Blume–Emery–Griffiths model on the pyrochlore lattice, with J₁, J₂, J₃, K₁, h and D

The infinite pyrochlore lattice has sites (0,0,0), (1,1,0), (1,0,1), (0,1,1), repeated with periods (2,2,0), (2,0,2) and (0,2,2), with metric R² = x² + y² + z². Each site has a spin S = 0 or ±1, and H = Σ J SᵢSⱼ + Σ K Sᵢ²Sⱼ² + Σ D Sᵢ² − Σ h Sᵢ, counting each pair once, with couplings labelled by symmetry class.

class | R² | example | pairs per site
1 | 2 | (0,0,0) to (1,1,0) | 3
2 | 6 | (0,0,0) to (2,−1,1) | 6
3 | 8 | (0,0,0) to (−2,2,0), no site at its midpoint | 3

Bound the ground-state energy per site, E₀, for (J₁, J₂, J₃, K₁, h, D) = (8, −3, 4, −6, 28, 34), (10, 2, 3, 3, 83, 14), (8, 1, 1, 2, 28, 7) and (5, 2, 1, 3, 32, 2).

With spatial averages M = ⟨S⟩, Q = ⟨S²⟩, C = ⟨SᵢSⱼ⟩ and X = ⟨Sᵢ²Sⱼ²⟩, the energy per site is E = 3J₁C₁ + 6J₂C₂ + 3J₃C₃ + 3K₁X₁ − hM + DQ. An inequality that holds in every state of a small cluster can be averaged over all the cluster's symmetry images. That makes it a linear constraint on these moments in any configuration, periodic or not. Below, a, b, c, … are the values on a cluster's sites, in order, and brackets give the classes of their pairs. Each step adds a constraint that the last optimum violates, and minimizes E again. The steps were picked from a wider search, with the final certificate known.

For (8, −3, 4, −6, 28, 34), E = −28M + 34Q + 24C₁ − 18C₂ + 12C₃ − 18X₁. Term by term, E ≥ −100 at the moments (M, Q, C₁, C₂, C₃, X₁) = (1, 0, −1, 1, −1, 1).
On the site a (0,0,0), the integer N = a has ⟨N⟩ = M and ⟨N²⟩ = Q, so N(N−1) ≥ 0 gives L₁ = −M + Q ≥ 0. It was −1 at the last optimum; now linear programming gives E ≥ −72 at (0, 0, −1, 1, −1, 1).
On (0,0,0), (1,1,0) [in class 1], (a+b)(a+b−1) ≥ 0 gives L₂ = −M + Q + C₁ ≥ 0. It was −1; now E ≥ −48 at (0, 0, 0, 1, −1, 1).
On (0,0,0), (−2,2,0) [in class 3], (a+b)(a+b−1) ≥ 0 gives L₃ = −M + Q + C₃ ≥ 0. It was −1; now E ≥ −44 at (−1, 0, −1, 1, −1, 1).
On the sites of L₂, (a+b)(a+b+1) ≥ 0 gives L₄ = M + Q + C₁ ≥ 0. It was −2; now E ≥ −38 at (0, 1, −1, 1, −1, 1).
On the triangle a (0,0,0), b (1,1,0), c (2,−1,1) [ab in class 1; ac, bc in 2], a² + b² + ab − ac − bc − a²b² ≥ 0 in all 3³ states, so L₅ = 2Q + C₁ − 2C₂ − X₁ ≥ 0. It was −2; now E ≥ −21 at (1, 1, 0, 1/2, 0, 1).
On the sites of L₂, −a − b + a² + b² + ab − a²b² ≥ 0 in all 3² states, so L₆ = −2M + 2Q + C₁ − X₁ ≥ 0. It was −1; now E ≥ −20 at (0, 1, −1, 0, −1, 1).
On the regular tetrahedron a (0,0,0), b (1,1,0), c (1,0,1), d (0,1,1), add these lines, whose means follow the arrows:
  −3(a + b + c + d) → −12M
  3(a² + b² + c² + d²) → 12Q
  3(ab + ac + ad + bc + bd + cd) → 18C₁
  −(a²b² + a²c² + a²d² + b²c² + b²d² + c²d²) → −6X₁
Over 3⁴ states the least sum is 0, so L₇ = −2M + 2Q + 3C₁ − X₁ ≥ 0. It was −2; now E ≥ −13 at (1/2, 1, 0, 1/2, −1/2, 1).
On the tetrahedron a (0,0,0), b (−2,2,0), c (0,1,1), d (−2,0,2), add:
  c − (a + b + d) → −2M
  a² + c² → 2Q
  −ac → −C₁
  −(bc + cd) → −2C₂
  ab + ad + bd → 3C₃
  −a²c² → −X₁
Over 3⁴ states the least sum is −1, so L₈ = 1 − 2M + 2Q − C₁ − 2C₂ + 3C₃ − X₁ ≥ 0. It was −3/2; now E ≥ −8 at (1, 1, 0, 1, 1/3, 0).
On the sites of L₂, −a² − b² + a²b² ≥ −1 in all 3² states, so L₉ = 1 − 2Q + X₁ ≥ 0. It was −1; now E ≥ −7 at (1/2, 1, 0, 1/2, 0, 1).
The certificate is E + 7 = 5L₅ + (7/2)L₆ + (13/2)L₇ + 4L₈ + L₉ + 2(1 − Q), in which no term is negative. From above, a search of periodic cells suggests S = −1 at (0,0,0), (3,2,1), (1,3,2), (2,1,3); otherwise S = +1, with periods (4,0,0), (0,4,0), (0,0,4) (16-site cell). Per cell SᵢSⱼ sums to 0 over 48, 48 over 96 and 0 over 48 pairs, which matches the optimum, so E₀ = −7.
Relative to the ordering energy (a uniformly random configuration’s energy minus this one’s), 44/3 + 7 = 65/3, the gap went 429%, 300%, 189%, 171%, 143%, 65%, 60%, 28%, 4.6%, 0, and dropping one constraint reopens it to 44% (L₅), 11% (L₆), 60% (L₇), 28% (L₈) or 4.6% (L₉). For general couplings the multipliers are −3J₂ − J₃ on L₅, (3h − 6J₁ − 6J₂ − 10J₃)/4 on L₆, (6J₁ + 6J₂ + 6J₃ − h)/4 on L₇, J₃ on L₈, (6K₁ + h − 6J₂ − 2J₃)/2 on L₉ and −6K₁ − D on (1 − Q). Varying h alone, the proof holds for 26 ≤ h ≤ 54. Above 54 the structure is beaten by S = +1 everywhere, with moments (1, 1, 1, 1, 1, 1).

For (10, 2, 3, 3, 83, 14), E = −83M + 14Q + 30C₁ + 12C₂ + 9C₃ + 9X₁. With L₁ to L₉, E ≥ −93/2 at (1/2, 1/2, 0, −1, 0, 0).
On (0,0,0), (2,−1,1) [in class 2], (a+b)(a+b−1) ≥ 0 gives L₁₀ = −M + Q + C₂ ≥ 0. It was −1; now E ≥ −69/2 at (1/2, 1/2, 0, 0, 0, 0).
On (0,0,0), (1,1,0), (1,0,1) [all pairs in class 1], −a² − b² − c² + a²b² + a²c² + b²c² ≥ −1 in all 3³ states, so L₁₁ = 1 − 3Q + 3X₁ ≥ 0. It was −1/2; now E ≥ −33 at (2/3, 2/3, 1/3, 0, 0, 1/3).
On the sites of L₃, (a+b−1)(a+b−2) ≥ 0 gives L₁₂ = 1 − 3M + Q + C₃ ≥ 0. It was −1/3; now E ≥ −98/3 at (1/2, 2/3, 0, −1/6, −1/6, 1/3).
On the regular tetrahedron a (0,0,0), b (1,1,0), c (1,0,1), d (0,1,1) [all pairs in class 1], N = a+b+c+d has ⟨N⟩ = 4M and ⟨N²⟩ = 4Q + 12C₁, so (N−2)(N−3) ≥ 0 gives L₁₃ = 3 − 10M + 2Q + 6C₁ ≥ 0. It was −2/3; now E ≥ −88/3 at (1/2, 2/3, 1/9, −1/6, −1/6, 1/3).
On a (1,1,0), b (2,2,0), c (1,0,1), d (2,0,2), e (0,2,2) [ab, ac, cd in 1; ad, ae, bc, ce in 2; bd, be, de in 3], N = a+b+c+d+e has ⟨N⟩ = 5M and ⟨N²⟩ = 5Q + 6C₁ + 8C₂ + 6C₃, so (N−2)(N−3) ≥ 0 gives L₁₄ = 6 − 25M + 5Q + 6C₁ + 8C₂ + 6C₃ ≥ 0. It was −29/6; now E ≥ −143/6 at (2/3, 2/3, 7/18, 0, 5/6, 1/3).
On the sites of L₂, −ab + a²b² ≥ 0 in all 3² states, so L₁₅ = −C₁ + X₁ ≥ 0. It was −1/18; now E ≥ −47/2 at (1/2, 1/2, 1/6, 0, 1/2, 1/6).
The certificate is E + 47/2 = (1/2)L₁ + L₁₁ + (9/2)L₁₃ + (3/2)L₁₄ + 6L₁₅. Take S = +1 at (0,0,0), (1,5,0), (1,0,1), (3,2,1), (2,3,1), (0,5,1), (0,2,2), (1,3,2); otherwise S = 0, with periods (2,0,2), (2,4,−2), (−2,4,2) (16-site cell). Per cell SᵢSⱼ sums to 8 over 48, 24 over 96 and 8 over 48 pairs, and the moments are (1/2, 1/2, 1/6, 1/4, 1/6, 1/6), so E₀ = −47/2.
Relative to the ordering energy, 40/3 + 47/2 = 221/6, the gap went 62%, 30%, 26%, 25%, 16%, 0.90%, 0, and dropping one constraint reopens it to 1.2% (L₁₁), 4.1% (L₁₃), 16% (L₁₄) or 0.90% (L₁₅). Dropping just L₁ costs nothing. The simpler choice of S = +1 where 2x + y ≡ 0, 3 mod 4; otherwise S = 0 (8-site cell) has moments (1/2, 1/2, 1/6, 1/3, 1/6, 1/6), so the certificate's nonzero term is L₁₄ = 2/3, and it lies (3/2)·(2/3) = 1 above the lower bound.

For (8, 1, 1, 2, 28, 7), E = −28M + 7Q + 24C₁ + 6C₂ + 3C₃ + 6X₁. With L₁ to L₁₅, E ≥ −47/7 at (5/21, 1/3, −4/63, −2/21, −2/21, 0).
On the sites of L₁₁, (a+b+c)(a+b+c−1) ≥ 0 gives L₁₆ = −M + Q + 2C₁ ≥ 0. It was −2/63; now E ≥ −20/3 at (1/3, 1/3, 0, 0, 1/9, 0).
On the sites of L₇, add:
  −(a + b + c + d) → −4M
  −(a² + b² + c² + d²) → −4Q
  ab + ac + ad + bc + bd + cd → 6C₁
  a²b² + a²c² + a²d² + b²c² + b²d² + c²d² → 6X₁
Over 3⁴ states the least sum is −2, so L₁₇ = 1 − 2M − 2Q + 3C₁ + 3X₁ ≥ 0. It was −1/3; now E ≥ −653/116 at (33/116, 37/116, 0, −1/29, −1/29, 2/29).
On a (1,1,0), b (2,2,0), c (1,0,1), d (0,1,1), e (2,0,2), f (0,2,2) [ab, ac, ad, cd, ce, df in 1; ae, af, bc, bd, cf, de in 2; be, bf, ef in 3], N = a+b+c+d+e+f has ⟨N⟩ = 6M and ⟨N²⟩ = 6Q + 12C₁ + 12C₂ + 6C₃, so (N−1)(N−2) ≥ 0 gives L₁₈ = 1 − 9M + 3Q + 6C₁ + 6C₂ + 3C₃ ≥ 0. It was −53/58; now E ≥ −19/4 at (1/4, 1/4, 0, 0, 1/6, 0).
The certificate is E + 19/4 = (1/4)L₁ + (21/4)L₆ + (3/4)L₁₆ + (15/4)L₁₇ + L₁₈. Take S = +1 at (0,0,0), (0,5,1); otherwise S = 0, with periods (2,0,2), (0,2,2), (2,2,−4) (8-site cell). Per cell SᵢSⱼ sums to 0 over 24, 2 over 48 and 2 over 24 pairs, and the moments are (1/4, 1/4, 0, 1/24, 1/12, 0), so E₀ = −19/4.
Relative to the ordering energy, 22/3 + 19/4 = 145/12, the gap went 16%, 16%, 7.3%, 0, and dropping one constraint reopens it to 4.1% (L₆), 10% (L₁₇) or 7.3% (L₁₈). Dropping just L₁ or L₁₆ costs nothing. The simpler choice of S = +1 where x + y − z ≡ 2 mod 4; otherwise S = 0 (4-site cell) has moments (1/4, 1/4, 0, 0, 1/4, 0), so the certificate's nonzero term is L₁₈ = 1/4, and it lies 1/4 above the lower bound.

For (5, 2, 1, 3, 32, 2), E = −32M + 2Q + 15C₁ + 12C₂ + 3C₃ + 9X₁. With L₁ to L₁₈, E ≥ −394/39 at (77/156, 35/52, 23/234, −7/39, 149/234, 9/26).
On the tetrahedron a (−1,−1,0), b (0,0,0), c (1,0,1), d (0,1,1) [ab, bc, bd, cd in 1; ac, ad in 2], N = a+b+c+d has ⟨N⟩ = 4M and ⟨N²⟩ = 4Q + 8C₁ + 4C₂, so (N−1)(N−2) ≥ 0 gives L₁₉ = 1 − 6M + 2Q + 4C₁ + 2C₂ ≥ 0. It was −68/117; now E ≥ −359/42 at (23/56, 83/168, 9/56, −1/12, 1/4, 9/56).
On the tetrahedron a (−1,−1,0), b (0,0,0), c (1,0,1), d (0,1,1), add:
  −2(c + d) − 3a → −7M
  a² − 2b² → −Q
  cd → C₁
  2(ac + ad) → 4C₂
  2(a²b² + b²c² + b²d²) + c²d² → 7X₁
Over 3⁴ states the least sum is −2, so L₂₀ = 2 − 7M − Q + C₁ + 4C₂ + 7X₁ ≥ 0. It was −5/12; now E ≥ −1030/123 at (18/41, 2/3, 7/41, −47/246, 44/123, 1/3).
On the sites of L₁₈, N = a+b+c+d+e+f has ⟨N⟩ = 6M and ⟨N²⟩ = 6Q + 12C₁ + 12C₂ + 6C₃, so (N−2)(N−3) ≥ 0 gives L₂₁ = 1 − 5M + Q + 2C₁ + 2C₂ + C₃ ≥ 0. It was −26/123; now E ≥ −8 at (1/2, 1/2, 1/6, 1/6, 1/3, 1/6).
On a cluster of 9 sites, optimized weights (not listed), checked on all 3⁹ states, give L₂₂ = 22 − 63M − 17Q + 32C₁ + 24C₂ + 6C₃ + 34X₁ ≥ 0. It was −1; now E ≥ −47/6 at (5/12, 5/12, 1/9, 1/9, 2/9, 1/9).
The certificate is E + 47/6 = (25/21)L₁ + (1/6)L₁₇ + (25/21)L₁₉ + (17/42)L₂₀ + 2L₂₁ + (1/6)L₂₂. Take S = +1 at (0,−2,−2), (1,−1,−2), (2,0,−2), (3,1,−2), (0,2,−2), (1,3,−2), (0,0,0), (2,2,0), (−1,3,0), (1,5,0), (2,−1,1), (0,1,1), (3,2,1), (1,4,1), (0,−2,2), (2,0,2), (−1,1,2), (1,3,2), (0,0,4), (1,1,4); otherwise S = 0, with periods (4,4,0), (4,−4,0), (2,0,6) (48-site cell). Per cell SᵢSⱼ sums to 16 over 144, 36 over 288 and 28 over 144 pairs, and the moments are (5/12, 5/12, 1/9, 1/8, 7/36, 1/9), so −47/6 ≤ E₀ ≤ −31/4. The gap, (25/21)·(1/36) + (17/42)·(1/18) + (1/6)·(1/6) = 1/12, comes from L₁₉ = 1/36, L₂₀ = 1/18 and L₂₂ = 1/6. The search did not close it.
Relative to the ordering energy, 16/3 + 31/4 = 157/12, the gap went 18%, 6.1%, 4.8%, 1.9%, 0.64%, and dropping one constraint widens it to 0.89% (L₁₇), 2.7% (L₁₉), 0.89% (L₂₀), 2.2% (L₂₁) or 1.9% (L₂₂). Dropping just L₁ costs nothing. The simpler choice of S = +1 at (1,3,−2), (0,3,−1), (1,0,1), (0,1,1), (1,4,1), (0,5,1), (0,−1,3), (1,2,3), (1,1,4), (1,0,5); otherwise S = 0, with periods (2,−2,0), (4,4,0), (2,0,6) (24-site cell) has moments (5/12, 5/12, 1/9, 1/8, 2/9, 1/9), so the certificate's nonzero terms are L₁₉ = 1/36, L₂₀ = 1/18, L₂₁ = 1/36 and L₂₂ = 1/3, and it lies (25/21)·(1/36) + (17/42)·(1/18) + 2·(1/36) + (1/6)·(1/3) = 1/6 above the lower bound.

The searches whose results were kept took 3 s.